Is there a bond in the 4fδ state of an electron and the charges 1.5 and 1?

An electron in ℝ³ has H = −½Δ − 1.5/r_A − 1/r_B in atomic units, with A and B fixed R apart. In ξ = (r_A+r_B)/R and η = (r_B−r_A)/R, the level that becomes 4f in the united atom, 4fδ, has axial angular momentum m = 2, no node in ξ and one node in η. With its energy E(R), does W = E + 1.5/R have a well, or dip under its limit at infinite R?

Bounds are rounded outwards (lower ones down, upper ones up), with the well's depth rounded down and distances after "good to" up. The percentage comes from the printed numbers.

3dδ and 4fδ never cross, so at large R they end at −1/8 (n = 3 on A) and −9/128 (n = 4 on A), 4fδ with parabolic numbers n₁ = 0, n₂ = 1. There W ≈ −9/128 + 1/(2R) − 4/R² + 32/R³ (uncertified), which repels at long range through the charges 1 and 0.5 of the fragments.

With E = −2p²/R², 2r_Ar_B(H−E) is the sum of X = −∂(ξ²−1)∂ + 4/(ξ²−1) + p²(ξ²−1) − 2.5Rξ on ξ > 1 and Y = −∂(1−η²)∂ + 4/(1−η²) + p²(1−η²) − 0.5Rη on |η| < 1. X's lowest eigenvalue α and Y's second β grow with p and cancel at the level, so 4fδ lies above a trial energy exactly when α + β > 0 there. On Laguerre and Legendre series, X and Y are diagonal plus a sum of squares. Dropping the squares beyond a cut gives exact floors under α and β, and zeroing the coefficients beyond it gives ceilings.
An uncertified scan of the curve suggests three distances, and their energies the trial value W = −0.05843, where p² = 0.75R + 0.029215R²:
R = 22, p² ≈ 30.640: α ≥ −34.818 and β ≥ 34.823, so α + β ≥ 0.005.
R = 24, p² ≈ 34.828: α ≤ −37.999 and β ≤ 37.989, so α + β ≤ −0.01.
R = 26, p² ≈ 39.249: α ≥ −41.16 and β ≥ 41.19, so α + β ≥ 0.03.
So W is under −0.05843 at 24 but above it at 22 and 26, and has a minimum between. Shorter cuts at N Laguerre and L Legendre terms show how many that takes:
N | L | W(22) ≥ | W(24) ≤ | W(26) ≥ | well? | time
2 | 3 | −0.173305 | −0.053837 | −0.196535 | undecided | 4 ms
2 | 5 | −0.070026 | −0.057491 | −0.076426 | undecided | 4 ms
2 | 7 | −0.059415 | −0.058321 | −0.061235 | undecided | 5 ms
3 | 9 | −0.058422 | −0.058452 | −0.058373 | yes | 5 ms
3 | 11 | −0.058417 | −0.058453 | −0.058341 | yes | 5 ms
4 | 11 | −0.058415 | −0.058453 | −0.058340 | yes | 5 ms

Closer triples narrow it. W(23.2) is at least 1.7×10⁻⁶ under W(23) and 5.2×10⁻⁷ under W(23.4). W(23.26) is at least 2.0×10⁻⁹ under W(23.24) and 2.0×10⁻⁸ under W(23.28). So a minimum lies within 0.02 of 23.26, where W ≤ −0.058467.

Here are more enclosures along 4fδ. The kinetic energy T, and W's slope, which the virial theorem gives as −(W+T)/R from unrounded values, are uncertified.
R | E | W + 9/128 | T | slope
14 | [−0.15665, −0.15664] | [0.02080, 0.02082] | 0.0950 | −0.0032
19 | [−0.13648, −0.13647] | [0.01277, 0.01279] | 0.0684 | −0.00057
23.2 | [−0.12313, −0.12312] | [0.01183, 0.01185] | 0.0585 | −2.9×10⁻⁶
28.7 | [−0.11049, −0.11048] | [0.01208, 0.01210] | 0.0582 | 1.3×10⁻⁶
37 | [−0.09996, −0.09995] | [0.01089, 0.01091] | 0.0671 | −0.00021
58 | [−0.08862, −0.08861] | [0.00755, 0.00757] | 0.0693 | −0.00011

To cover the gaps between these points, note that the product RE falls as R grows, with slope −T. So a floor under E at R keeps W ≥ −0.0587 inwards as far as (RE + 1.5)/(−0.0587):
E(28.7) ≥ −0.11049 gives RW ≥ −1.671063, good to 28.47.
E(28.47) ≥ −0.11092 gives RW ≥ −1.6578924, good to 28.25.
E(28.25) ≥ −0.11133 gives RW ≥ −1.6450725, good to 28.03.
E(28.03) ≥ −0.11175 gives RW ≥ −1.6323525, good to 27.81.
E(27.81) ≥ −0.11218 gives RW ≥ −1.6197258, good to 27.6.
E(27.6) ≥ −0.1126 gives RW ≥ −1.60776, good to 27.39.
E(27.39) ≥ −0.11303 gives RW ≥ −1.5958917, good to 27.19.
E(27.19) ≥ −0.11344 gives RW ≥ −1.5844336, good to 27.
E(27) ≥ −0.11384 gives RW ≥ −1.57368, good to 26.81.
E(26.81) ≥ −0.11424 gives RW ≥ −1.5627744, good to 26.63.
In all, 81 steps reach 0, the shortest 0.087 long at R = 23.2. W ≥ −0.05851 takes 221 steps (1.0 s). W ≥ −0.058475 takes 564 steps (2.6 s).

So the least W for R ≤ 28.7 is in [−0.058475, −0.058467], a gap of 3.3% of the depth 0.000243 that comes next. Leaving the well outwards costs at least 0.000243 hartree, as W(28.7) ≥ −0.058224. Its bottom is at least 0.011 above −9/128, so this well is only metastable.